Density-matrix bounds for H₂BNH⁻ as the B–N bond stretches, (8e, 8o)

The model geometry is planar Cs, with these bond lengths in Å: B–N 1.37; B–H1 1.26; B–H2 1.25; N–H3 1.03. Angles: H1–B–N 126°, H2–B–N 120°, H3–N–B 109°. Dihedral: H1–B–N–H3 0°. From there B–N is set to r = 1.2, 1.37, 1.6, 2, 2.3, 2.7 and 3.4 Å, the pieces moving rigidly. At each point H is the Coulomb Hamiltonian of 8 electrons in the 8 natural orbitals of a ¹A′ CASSCF/cc-pVDZ solution, with 4 inner orbitals (4 a′) kept full. This finite model is defined by its integrals in double precision, and its lower bounds say nothing about the continuum.

Orbitals at 1.37 Å (Cs labels; main atomic weights):
1 (a′): σ(B–N, B–H); B 2s 40%, N 2p 23%, H2 1s 18%
2 (a′): σ(B–H2); B 2p 41%, H2 1s 37%
3 (a′): σ(B–N, B–H1); B 2p 35%, N 2p 34%, H1 1s 24%
4 (a″): π(B–N); N 2p 65%, B 2p 34%
5 (a″): π*(B–N); B 2p 61%, N 2p 35%
6 (a′): σ*(B–N, B–H); B 2s 55%, H1 1s 19%
7 (a′): σ*(B–N, B–H2); B 2p 51%, H2 1s 24%
8 (a′): σ*(B–H1); B 2p 46%, H1 1s 20%, non-valence 16%

E(r) is H's lowest singlet eigenvalue, in millihartree (mEh) from −80.853 hartree. The correlation energy will mean its depth below the restricted Hartree–Fock solution of H that is reached from Φ, the closed-shell determinant of these orbitals with most weight in that state. How do the lower bounds hold up along this path, and do MP2 or coupled cluster fall below them?

Energy bounds are rounded outwards (lower ones down, upper ones up), and MP2, CCSD and CCSD(T) energies towards E. The bounds' gaps, and the percentages that follow, come from the printed numbers.

⟨H⟩ is linear in the one- and two-electron density matrices (the moments), so its minimum under conditions that every state obeys is a lower bound, here certified in interval arithmetic. The minimizing moments are called the optimum. With annihilators a, occupations n = a†a and their total N, ⟨B†B⟩ ≥ 0 for any linear combination B of monomials aa (D), a†a† (Q) or a†a (G). For aaa (T1) or a†aa (T2), the three-electron terms cancel in ⟨B†B + BB†⟩ ≥ 0. The moments are spin-invariant, and obey the sum rules ⟨X(N − 8)⟩ = ⟨XS_z⟩ = 0 for X = 1 or a†a.

Full CI gives the trial state Ψ (¹A′), which is numerically exact, so the gaps below are the lower bounds' own slack.
r | natural occupations | weight of Φ | correlation energy | E ≤
1.2 Å | 1.99 1.98 1.98 1.96 0.04 0.02 0.02 0.01 | 0.96 | 72.5 | −40.479
1.37 Å | 1.98 1.98 1.98 1.94 0.06 0.03 0.02 0.02 | 0.94 | 84.0 | −84.509
1.6 Å | 1.98 1.98 1.96 1.91 0.09 0.04 0.02 0.02 | 0.92 | 102 | −62.490
2 Å | 1.98 1.98 1.92 1.81 0.19 0.09 0.02 0.02 | 0.85 | 135 | 21.266
2.3 Å | 1.98 1.97 1.85 1.68 0.32 0.15 0.02 0.02 | 0.76 | 151 | 73.04
2.7 Å | 1.98 1.97 1.71 1.45 0.55 0.30 0.02 0.02 | 0.60 | 150 | 116.07
3.4 Å | 1.98 1.97 1.35 1.13 0.87 0.66 0.02 0.02 | 0.33 | 153 | 141.51

Lower bounds, with each gap as a share of the correlation energy:
r | DQ | DQG | DQG+T1 | DQG+T1+T2
1.2 Å | −223.9 (253%) | −49.36 (12%) | −42.352 (2.6%) | −40.601 (0.17%)
1.37 Å | −303 (260%) | −94.76 (12%) | −86.89 (2.8%) | −84.718 (0.25%)
1.6 Å | −341 (273%) | −74.99 (12%) | −65.94 (3.4%) | −62.943 (0.44%)
2 Å | −437 (339%) | 3.35 (13%) | 14.62 (4.9%) | 19.714 (1.1%)
2.3 Å | −532 (401%) | 50.9 (15%) | 63.42 (6.4%) | 69.91 (2.1%)
2.7 Å | −607 (482%) | 91.8 (16%) | 103.58 (8.3%) | 110.61 (3.6%)
3.4 Å | −672 (532%) | 117.3 (16%) | 128.35 (8.6%) | 133.40 (5.3%)
mean seconds | 0.3 | 0.4 | 0.9 | 6.5

Next is the DQG optimum, uncertified. An eigenvalue is the least value of a condition's mean square over B with coefficients of norm 1 (– if above −10⁻⁵).
r | DQG gap | largest difference from Ψ's occupations | T1 eigenvalue | T2 eigenvalue | gap closed by T1
1.2 Å | 8.881 | 0.0052 | −0.0052 | −0.0093 | 79%
1.37 Å | 10.251 | 0.0071 | −0.0065 | −0.011 | 77%
1.6 Å | 12.50 | 0.011 | −0.0085 | −0.012 | 72%
2 Å | 17.916 | 0.017 | −0.015 | −0.022 | 63%
2.3 Å | 22.14 | 0.030 | −0.025 | −0.039 | 57%
2.7 Å | 24.27 | 0.075 | −0.034 | −0.051 | 49%
3.4 Å | 24.21 | 0.11 | −0.040 | −0.063 | 46%

At 1.37 Å, Ψ has the leading weights |22220000⟩ 0.943, |22202000⟩ 0.022, |22111010⟩ 0.0030 (digits are occupations of that point's natural orbitals, in order). The DQG optimum violates T1, for example on orbitals 1 [σ(B–N, B–H)], 4 [π(B–N)], 5 [π*(B–N)], 6 [σ*(B–N, B–H)] and 8 [σ*(B–H1)]. Take B₁ = a₈↑a₆↑a₄↓ and B₂ = a₈↑a₅↑a₁↓ (braces are anticommutators).
rounded mean of | Ψ | DQG
{B₁†, B₁} = n₄↓n₆↑n₈↑ + (1−n₄↓)(1−n₆↑)(1−n₈↑) = 1 − n₄↓ − n₆↑ − n₈↑ + n₄↓n₆↑ + n₄↓n₈↑ + n₆↑n₈↑ | 0.0256 | 0.0276
{B₂†, B₂} = n₁↓n₅↑n₈↑ + (1−n₁↓)(1−n₅↑)(1−n₈↑) | 0.0052 | −0.0005
{B₁†, B₂} = [n₈↑ + (1−n₈↑)]a†₄↓a†₆↑a₅↑a₁↓ = a†₄↓a†₆↑a₅↑a₁↓ | −0.0046 | −0.0081
The last column's −0.0005 for B₂ is already impossible, and the cross term makes it worse. For B = B₁ + 3B₂, ⟨B†B + BB†⟩ = 0.0276 − 9×0.0005 − 6×0.0081 = −0.0255, against 0.0448 in Ψ. Alone, this 2×2 block gives E ≥ −94.71, closing 0.5% of the gap.

That optimum also violates T2, for example on orbitals 1 [σ(B–N, B–H)], 2 [σ(B–H2)] and 4 [π(B–N)]. Take B₁ = a†₄↓a₂↑a₁↑ and B₂ = a†₁↓a₄↑a₂↑.
rounded mean of | Ψ | DQG
{B₁†, B₁} = n₁↑n₂↑(1−n₄↓) + (1−n₁↑)(1−n₂↑)n₄↓ = n₄↓ + n₁↑n₂↑ − n₁↑n₄↓ − n₂↑n₄↓ | 0.0260 | 0.0286
{B₂†, B₂} = (1−n₁↓)n₂↑n₄↑ + n₁↓(1−n₂↑)(1−n₄↑) | 0.0044 | −0.0007
{B₁†, B₂} = [n₂↑ + (1−n₂↑)]a†₁↑a†₁↓a₄↓a₄↑ = a†₁↑a†₁↓a₄↓a₄↑ | 0.0030 | 0.0072
The last column's −0.0007 for B₂ is already impossible, and the cross term makes it worse. For B = B₁ − 3B₂, ⟨B†B + BB†⟩ = 0.0286 − 9×0.0007 − 6×0.0072 = −0.0209, against 0.0476 in Ψ. Alone, this 2×2 block gives E ≥ −94.73, closing 0.3% of the gap.

At 2.7 Å, where the DQG gap is largest in mEh, Ψ has the leading weights |22220000⟩ 0.599, |22202000⟩ 0.187, |22111100⟩ 0.085. The DQG optimum violates T1, for example on orbitals 3 [σ(B–N)], 4 [π(B–N)], 5 [π*(B–N)] and 6 [σ*(B–N)]. Take B₁ = a₅↑a₄↓a₄↑ and B₂ = a₆↓a₄↑a₃↑.
rounded mean of | Ψ | DQG
{B₁†, B₁} = n₄↑n₄↓n₅↑ + (1−n₄↑)(1−n₄↓)(1−n₅↑) = 1 − n₄↑ − n₄↓ − n₅↑ + n₄↑n₄↓ + n₄↑n₅↑ + n₄↓n₅↑ | 0.001 | −0.003
{B₂†, B₂} = n₃↑n₄↑n₆↓ + (1−n₃↑)(1−n₄↑)(1−n₆↓) | 0.004 | −0.003
{B₁†, B₂} = −[n₄↑ + (1−n₄↑)]a†₄↓a†₅↑a₆↓a₃↑ = −a†₄↓a†₅↑a₆↓a₃↑ | 0.001 | −0.011
The last column's −0.003 for B₁ is already impossible, and the cross term makes it worse. For B = B₁ + B₂, ⟨B†B + BB†⟩ = −0.003 − 0.003 − 2×0.011 = −0.028, against 0.007 in Ψ. Alone, this 2×2 block gives E ≥ 92.1, closing 1.2% of the gap.

That optimum also violates T2, for example on orbitals 2 [σ(B–H)], 4 [π(B–N)] and 8 [σ*(B–H)]. For B = a†₄↓a₈↑a₂↑, {B†, B} = n₂↑(1−n₄↓)n₈↑ + (1−n₂↑)n₄↓(1−n₈↑) = n₄↓ − n₂↑n₄↓ + n₂↑n₈↑ − n₄↓n₈↑ has the mean 0.005 in Ψ, but −0.008 in that optimum. Alone, this inequality gains next to nothing.

At 3.4 Å, Ψ has the leading weights |22220000⟩ 0.332, |22202000⟩ 0.228, |22111100⟩ 0.192. The DQG optimum violates T1, for example on orbitals 3 [σ(B–N)], 4 [π(B–N)], 5 [π*(B–N)] and 6 [σ*(B–N)]. Take B₁ = a₅↓a₅↑a₄↑ and B₂ = a₆↓a₄↑a₃↑.
rounded mean of | Ψ | DQG
{B₁†, B₁} = n₄↑n₅↑n₅↓ + (1−n₄↑)(1−n₅↑)(1−n₅↓) = 1 − n₄↑ − n₅↑ − n₅↓ + n₄↑n₅↑ + n₄↑n₅↓ + n₅↑n₅↓ | 0.000 | 0.006
{B₂†, B₂} = n₃↑n₄↑n₆↓ + (1−n₃↑)(1−n₄↑)(1−n₆↓) | 0.027 | −0.002
{B₁†, B₂} = −[n₄↑ + (1−n₄↑)]a†₅↑a†₅↓a₆↓a₃↑ = −a†₅↑a†₅↓a₆↓a₃↑ | 0.000 | −0.012
The last column's −0.002 for B₂ is already impossible, and the cross term makes it worse. For B = B₁ + B₂, ⟨B†B + BB†⟩ = 0.006 − 0.002 − 2×0.012 = −0.020, against 0.027 in Ψ. Alone, this 2×2 block gains next to nothing.

MP2, CCSD (iterated from the CISD amplitudes) and CCSD(T) are floating-point values for the same H, on the restricted Hartree–Fock solution that Φ relaxes to. A value below a lower bound is marked with the first rung that shows it. A – means that the method was not run, the reference being too poor, or did not converge. Unmarked values lie above E.
r | HOMO–LUMO gap (hartree) | MP2 | CCSD | CCSD(T)
1.2 Å | 0.84 | −22.2 | −40.25 | −40.381
1.37 Å | 0.70 | −63.7 | −84.09 | −84.310
1.6 Å | 0.56 | −38.5 | −61.39 | −61.97
2 Å | 0.40 | 56.6 | 26.4 | 21.92
2.3 Å | 0.37 | 154.8 | 84.8 | 63.7 < DQG+T1+T2
2.7 Å | 0.34 | 225.9 | 127.2 | 83.5 < DQG
3.4 Å | 0.32 | 263.8 | – | –
CCSD(T) is below this H's exact energy at 2.3 Å and 2.7 Å, at 2.7 Å by at least 110.61 − 83.5 = 27.11 mEh (18% of the correlation energy).

One point's lower bound and another's upper bound enclose E(3.4 Å) − E(1.37 Å), which the trial energies put at 226.019.
conditions | at least | at most | width over that
DQG | 117.3 − (−84.509) = 201.809 | 141.51 − (−94.76) = 236.27 | 15%
DQG+T1 | 128.35 − (−84.509) = 212.859 | 141.51 − (−86.89) = 228.4 | 6.9%
DQG+T1+T2 | 133.40 − (−84.509) = 217.909 | 141.51 − (−84.718) = 226.228 | 3.7%
DQG proves that 1.37 Å is the lowest of these points in this orbital space, whereas DQ cannot rule out 1.2 Å, 1.6 Å, 2 Å, 2.3 Å, 2.7 Å or 3.4 Å.